An organic radical with 9 nuclei, in a field

An electron spin 1/2 has H = 100 Sᶻ + Σ A S·I (model values, MHz) with 2 × ¹H (I = 1/2, A = 12), 1 × ¹³C (I = 1/2, A = 3) and 6 × ¹H (I = 1/2, A = −30). Bound the lowest energy E at M = Sᶻ + Σ Iᶻ = −2, 0 and 3.

Bounds are rounded outwards (lower ones down, upper ones up), and the pieces' minima and the coefficients in Hψ/ψ are rounded down. Gains and percentages come from the printed bounds.

A star of bonds has no sign problem, so by Perron–Frobenius each group's total spin K is maximal in the lowest state, K = (1, 1/2, 3). Give each a piece A S·K + βSᶻ − μm, with m = Sᶻ + Kᶻ. These sum to H − μM if Σβ = 100 + 2μ, and then E ≥ μM + the sum of their minima. Their lower Breit–Rabi levels are −A/4 − μm − ½√(A²(K+½)² + 2Aβm + β²), or AK/2 ± β/2 − μm in the stretched states m = ±(K+½). With μ = 0, β = (84, 16, 0) gives E ≥ −48.794 − 8.890 − 45.000 = −102.684 at every M.

Barta's bound is E ≥ min Hψ/ψ for any ψ > 0, with the off-diagonal elements made negative. View a group as 2K qubits with n up, and take ψ = Π zⁿ. To the diagonal energy, flip-flops add −Σ|A|z(2K − n)/2 with the electron up, and −Σ|A|n/(2z) with it down.

M = −2. The basis state Sᶻ = −1/2, Kᶻ = (1, 1/2, −3) gives E ≤ −(100 + 12×1 + 3×1/2 + 30×3)/2 = −101.75. With μ = −1.6 the minima are:
  A = 12, β = 90, at m = 1/2: −3 + 0.8 − ½√(18² + 1080 + 90²) ≥ −50.945
  A = 3, β = 17, at m = 0: −0.75 − ½√(3² + 17²) ≥ −9.382
  A = −30, β = −10.2, at m = −7/2 (stretched): −45 + 5.1 − 5.6 ≥ −45.500
So E ≥ −50.945 − 9.382 − 45.500 + 3.2 = −102.627. With z = (8, 7.8, 0.9), Hψ/ψ is at least:
  electron up, Σn = 2: −100.45 + 54n₁ + 13.2n₂ − 1.5n₃, least at (0, 0, 2): −103.45
  electron down, Σn = 3: −88.25 − 6.75n₁ − 1.693n₂ − 1.667n₃, least at (2, 1, 0): −103.443
So E ≥ −103.45 by Barta. Diagonalizing 11 states certifies [−102.30806, −102.30805], with ⟨Kᶻ⟩ ≈ (0.98, 0.50, −2.99).

M = 0. The basis state Sᶻ = −1/2, Kᶻ = (1, 1/2, −1) gives E ≤ −(100 + 12×1 + 3×1/2 + 30×1)/2 = −71.75. With μ = 8.8 the minima are:
  A = 12, β = 17, at m = 1/2: −3 − 4.4 − ½√(18² + 204 + 17²) ≥ −21.692
  A = 3, β = 7, at m = 0: −0.75 − ½√(3² + 7²) ≥ −4.558
  A = −30, β = 93.6, at m = −3/2: 7.5 + 13.2 − ½√(105² + 8424 + 93.6²) ≥ −63.280
So E ≥ −21.692 − 4.558 − 63.280 = −89.53. With z = (2.736, 11.55, 2.255), Hψ/ψ is at least:
  electron up, Σn = 4: −164.857 + 22.416n₁ + 18.825n₂ + 18.825n₃, least at (0, 1, 3): −89.557
  electron down, Σn = 5: −88.25 − 8.193n₁ − 1.63n₂ + 8.348n₃, least at (2, 1, 2): −89.57
So E ≥ −89.57 by Barta. Diagonalizing 12 states certifies [−85.8178, −85.8177], with ⟨Kᶻ⟩ ≈ (0.96, 0.50, −1.04).

M = 3. The basis state Sᶻ = −1/2, Kᶻ = (1, 1/2, 2) gives E ≤ −(100 + 12×1 + 3×1/2 − 30×2)/2 = −26.75. With μ = 17 the minima are:
  A = 12, β = 5.5, at m = 1/2: −3 − 8.5 − ½√(18² + 66 + 5.5²) ≥ −21.750
  A = 3, β = 15.4, at m = 0: −0.75 − ½√(3² + 15.4²) ≥ −8.595
  A = −30, β = 113.1, at m = 3/2: 7.5 − 25.5 − ½√(105² − 10179 + 113.1²) ≥ −76.391
So E ≥ −21.750 − 8.595 − 76.391 + 51 = −55.736. With z = (4.415, 20.66, 3.166), Hψ/ψ is at least:
  electron up, Σn = 7: −280.66 + 32.49n₁ + 32.49n₂ + 32.49n₃, least at (2, 1, 4): −53.23
  electron down, Σn = 8: −88.25 − 7.36n₁ − 1.573n₂ + 10.262n₃, least at (2, 1, 5): −53.233
So E ≥ −53.233 by Barta. Diagonalizing 8 states certifies [−52.373, −52.372], with ⟨Kᶻ⟩ ≈ (0.95, 0.50, 1.83).

Each bound's distance from the upper end of E's enclosure, relative to that end's gain below the basis state. The last two bounds optimize a log ψ that is quadratic in the n's:
M | gain | pieces | Barta | quadratic, lower | quadratic, upper
−2 | 0.55805 | 57% | 205% | −102.30818 (0.023%) | −102.30804 (<0.01%)
0 | 14.0677 | 26% | 27% | −86.12 (2.1%) | −85.8164 (<0.01%)
3 | 25.622 | 13% | 3.4% | −52.373 (<0.01%) | −52.372 (<0.01%)